NH⁷⁺ at a bond length of 2, 4fσ state: a lower bound for an excited state, by cutting at its nodes

An electron moves around two fixed nuclei on the z axis: A, of charge 7, at z = −1, and B, of charge 1, at z = 1. Its distances are a from A and b from B. In atomic units, without the constant Coulomb energy between A and B,
  H = −∇²/2 + V, with V = −7/a − 1/b.
Use the prolate spheroidal coordinates λ = (a + b)/2 and μ = (a − b)/2, and let p = λ² − μ², so that λ ≥ 1, −1 ≤ μ ≤ 1 and V = 6μ/p − 8λ/p. The eigenfunctions with angular momentum 0 about the axis can be taken to be a function of λ times a function of μ. E is the energy of the one with no nodes in λ and three nodes in μ, named here by its united-atom limit. Numerically, E ≈ −2.28969 (computed). The task is to prove E ≥ −2.3 without a basis set.

On functions of λ and μ, 2p(H + 2.3) acts as the sum of
  L = −(λ² − 1)∂²/∂λ² − 2λ∂/∂λ + 4.6λ² − 16λ and
  M = −(1 − μ²)∂²/∂μ² + 2μ∂/∂μ + 12μ − 4.6μ².
Let F be L's eigenvalue with no nodes, and G be M's with three nodes. If −2.3 is replaced by a higher energy, F + G falls, because p > 0, and it vanishes at E. So the claim is that F + G ≥ 0. Numerically F ≈ −11.1577 and G ≈ 11.2002, so the two lower bounds can afford to lose 0.0425 between them.

To bound an eigenvalue with n nodes, cut the range at any n points. Vanishing there is n conditions, so by the min–max principle the eigenvalue is at least the lowest of the pieces' own lowest eigenvalues, for functions that vanish at the cuts. Nothing is lost if the cuts are at the true nodes. By Barta's inequality, a piece's lowest eigenvalue is at least the infimum of w = Lφ/φ, or Mφ/φ, for any smooth φ that is positive inside it. Take φ to be exp(−S) times a factor that vanishes at the cuts, with separate coefficients in S on each piece. Each round works on one variable, and first tries moving its cuts, if any are free to move. If there are none, or that wins back too little of the loss, it adds a term instead. The terms to try are drawn at random from a short list, with some constants sized from the computed mean of λ. They are judged by the total over the pieces, since moving the cuts can share out a gain. Optimized values are only computed. The losses come from the printed numbers, as does the final percentage, which is rounded up.

λ needs no cut.
On λ ≥ 1, with φ = exp(−αλ),
  w = −α²(λ² − 1) + (2α − 16)λ + 4.6λ².
The best choice is α ≈ 0.792, for which inf w ≈ −12.45.

First cut μ at the nodes of the united atom's spherical harmonic, μ = −0.77, 0 and 0.77.
On −1 ≤ μ ≤ −0.77, with φ = (−0.77 − μ) exp(−αμ),
  w = −α²(1 − μ²) + (12 − 2α)μ − 4.6μ² − 2α(1 − μ²)/(−0.77 − μ) − 2μ/(−0.77 − μ).
The best choice is α ≈ 1.89, for which inf w ≈ −4.1.
On −0.77 ≤ μ ≤ 0, with φ = −μ(0.77 + μ) exp(−αμ),
  w = −α²(1 − μ²) + (12 − 2α)μ − 4.6μ² + (−2 + 1.54μ + 6μ²)/(μ(0.77 + μ)) − 2α(1 − μ²)(−0.77 − 2μ)/(μ(0.77 + μ)).
The best choice is α ≈ 1.29, for which inf w ≈ 5.6.
On 0 ≤ μ ≤ 0.77, with φ = μ(0.77 − μ) exp(−αμ),
  w = −α²(1 − μ²) + (12 − 2α)μ − 4.6μ² − (−2 − 1.54μ + 6μ²)/(μ(0.77 − μ)) + 2α(1 − μ²)(0.77 − 2μ)/(μ(0.77 − μ)).
The best choice is α ≈ −0.593, for which inf w ≈ 15.5.
On 0.77 ≤ μ ≤ 1, with φ = (μ − 0.77) exp(−αμ),
  w = −α²(1 − μ²) + (12 − 2α)μ − 4.6μ² + 2α(1 − μ²)/(μ − 0.77) + 2μ/(μ − 0.77).
The best choice is α ≈ −1.45, for which inf w ≈ 18.8.

Round 1. The bounds lose 1.3 on F and 15 on G, so work on G. The lowest piece is −1 ≤ μ ≤ −0.77. A piece's level rises as it shrinks, so adjust the cuts numerically, towards equal bounds. Rounded, the new cuts are at μ = −0.8965, −0.4352 and 0.4125, and inf w on the pieces is 10.78, 10.76, 10.77 and 10.77.

Round 2. The bounds lose 1.3 on F and 0.44 on G, so work on F. The best S is about 0.8λ, for which w is −9.8, −11.4, −12.4, −2.5 and 67.1 at λ = 1, 1.3, 1.9, 3.4 and 6.3. Try another term in S:
  term | inf w
  1/λ | −11.496
  λ³ | not tried, as it would send w to −∞ for large λ
  1/(3 + λ) | −11.421
Keep 1/(3 + λ), so that S = αλ + β/(3 + λ).

Round 3. The bounds lose 0.26 on F and 0.44 on G, so work on G. An attempt to move the cuts gains little. The piece whose bound is furthest below its own computed level is −0.4352 ≤ μ ≤ 0.4125, where the best S is about 0.44μ, for which w is 40.84, 12.11, 10.81, 11.95 and 16.32 at μ = −0.39, −0.21, −0.01, 0.18 and 0.34. Try another term in S:
  term | inf w on each piece
  ln(2 − μ) | 10.98, 11.02, 11.22, 10.85
  ln(1 + μ²) | 10.89, 11.00, 11.45, 10.88
  1/(2 − μ) | 10.99, 11.04, 11.16, 10.84
  ln(2 + μ) | 10.97, 10.95, 11.59, 10.88
  1/(2 + μ) | 10.97, 10.93, 11.71, 10.89
Keep 1/(2 + μ), which has the highest total, so that S = αμ + β/(2 + μ).

Round 4. The bounds lose 0.26 on F and 0.31 on G, so work on G. The lowest piece is 0.4125 ≤ μ ≤ 1. A piece's level rises as it shrinks, so adjust the cuts numerically, towards equal bounds. Rounded, the new cuts are at μ = −0.8969, −0.4381 and 0.43, and inf w on the pieces is 11.077, 11.058, 11.066 and 11.066.

Round 5. The bounds lose 0.26 on F and 0.14 on G, so work on F. The best S is about 2.044λ + 27/(3 + λ), for which w is −10.69, −11.27, −11.31, −9.88 and −9.85 at λ = 1, 1.3, 1.9, 3.4 and 6.3. Try another term in S:
  term | inf w
  ln(1 + λ) | −11.4189
  λ³ | not tried, as it would send w to −∞ for large λ
  1/(1 + λ) | −11.1730
Keep 1/(1 + λ), so that S = αλ + β/(3 + λ) + γ/(1 + λ).

Round 6. The bounds lose 0.015 on F and 0.14 on G, so work on G. An attempt to move the cuts gains little. The piece whose bound is furthest below its own computed level is −0.4381 ≤ μ ≤ 0.43, where the best S is about 1.149μ + 3.1/(2 + μ), for which w is 22.01, 11.20, 11.22, 11.56 and 11.74 at μ = −0.39, −0.2, 0, 0.19 and 0.36. Try another term in S:
  term | inf w on each piece
  μ³ | 11.101, 11.165, 11.372, 11.101
  1/(2 − μ) | 11.101, 11.189, 11.373, 11.097
  ln(2 − μ) | 11.101, 11.187, 11.383, 11.098
Keep ln(2 − μ), which has the highest total, so that S = αμ + β/(2 + μ) + γ ln(2 − μ).

Round 7. The bounds lose 0.015 on F and 0.10 on G, so work on G. The lowest piece is 0.43 ≤ μ ≤ 1. A piece's level rises as it shrinks, so adjust the cuts numerically, towards equal bounds. Rounded, the new cuts are at μ = −0.8972, −0.4387 and 0.4377, and inf w on the pieces is 11.1817, 11.1780, 11.1785 and 11.1782.

Round 8. The bounds lose 0.015 on F and 0.022 on G, so work on G. An attempt to move the cuts gains little. The piece whose bound is furthest below its own computed level is −0.4387 ≤ μ ≤ 0.4377, where the best S is about 3.22187μ + 6.32/(2 + μ) + 2.54 ln(2 − μ), for which w is 14.378, 11.179, 11.218, 11.182 and 12.091 at μ = −0.39, −0.2, 0, 0.19 and 0.37. Try another term in S:
  term | inf w on each piece
  μ⁴ | 11.1825, 11.1828, 11.2227, 11.1811
  μ⁶ | 11.1824, 11.1849, 11.1996, 11.1829
  ln(1 + μ²) | 11.1826, 11.1843, 11.2249, 11.1828
Keep ln(1 + μ²), which has the highest total, so that S = αμ + β/(2 + μ) + γ ln(2 − μ) + δ ln(1 + μ²).

The bounds are now about −11.1730 and 11.1826, whose sum is safely positive. So it is enough to prove F ≥ −11.178 and G ≥ 11.178. On each piece, try subsets of the terms, and keep the fewest that leave room for rounding. Round their coefficients one at a time, optimizing the rest again. With these rounded coefficients, each piece's inequality is one for a polynomial on an interval, and is proved by Bernstein subdivision:
  λ ≥ 1: φ = exp(−S) with S = 1.843λ + 7/(3 + λ) + 5/(1 + λ) gives w ≥ −11.178
  −1 ≤ μ ≤ −0.8972: φ = (−0.8972 − μ) exp(−S) with S = 26.932μ + 1.77/(2 + μ) + 21 ln(1 + μ²) gives w ≥ 11.178
  −0.8972 ≤ μ ≤ −0.4387: φ = (0.8972 + μ)(−0.4387 − μ) exp(−S) with S = 2.021μ − 2.6 ln(2 − μ) + 0.5 ln(1 + μ²) gives w ≥ 11.178
  −0.4387 ≤ μ ≤ 0.4377: φ = (0.4377 − μ)(0.4387 + μ) exp(−S) with S = 2.67μ + 7.2/(2 + μ) + ln(2 − μ) − 0.3 ln(1 + μ²) gives w ≥ 11.178
  0.4377 ≤ μ ≤ 1: φ = (μ − 0.4377) exp(−S) with S = −0.5μ + 3.7/(2 + μ) + 0.8 ln(1 + μ²) gives w ≥ 11.178
Hence F + G ≥ 0, and E ≥ −2.3, which is within 0.46% of the computed E.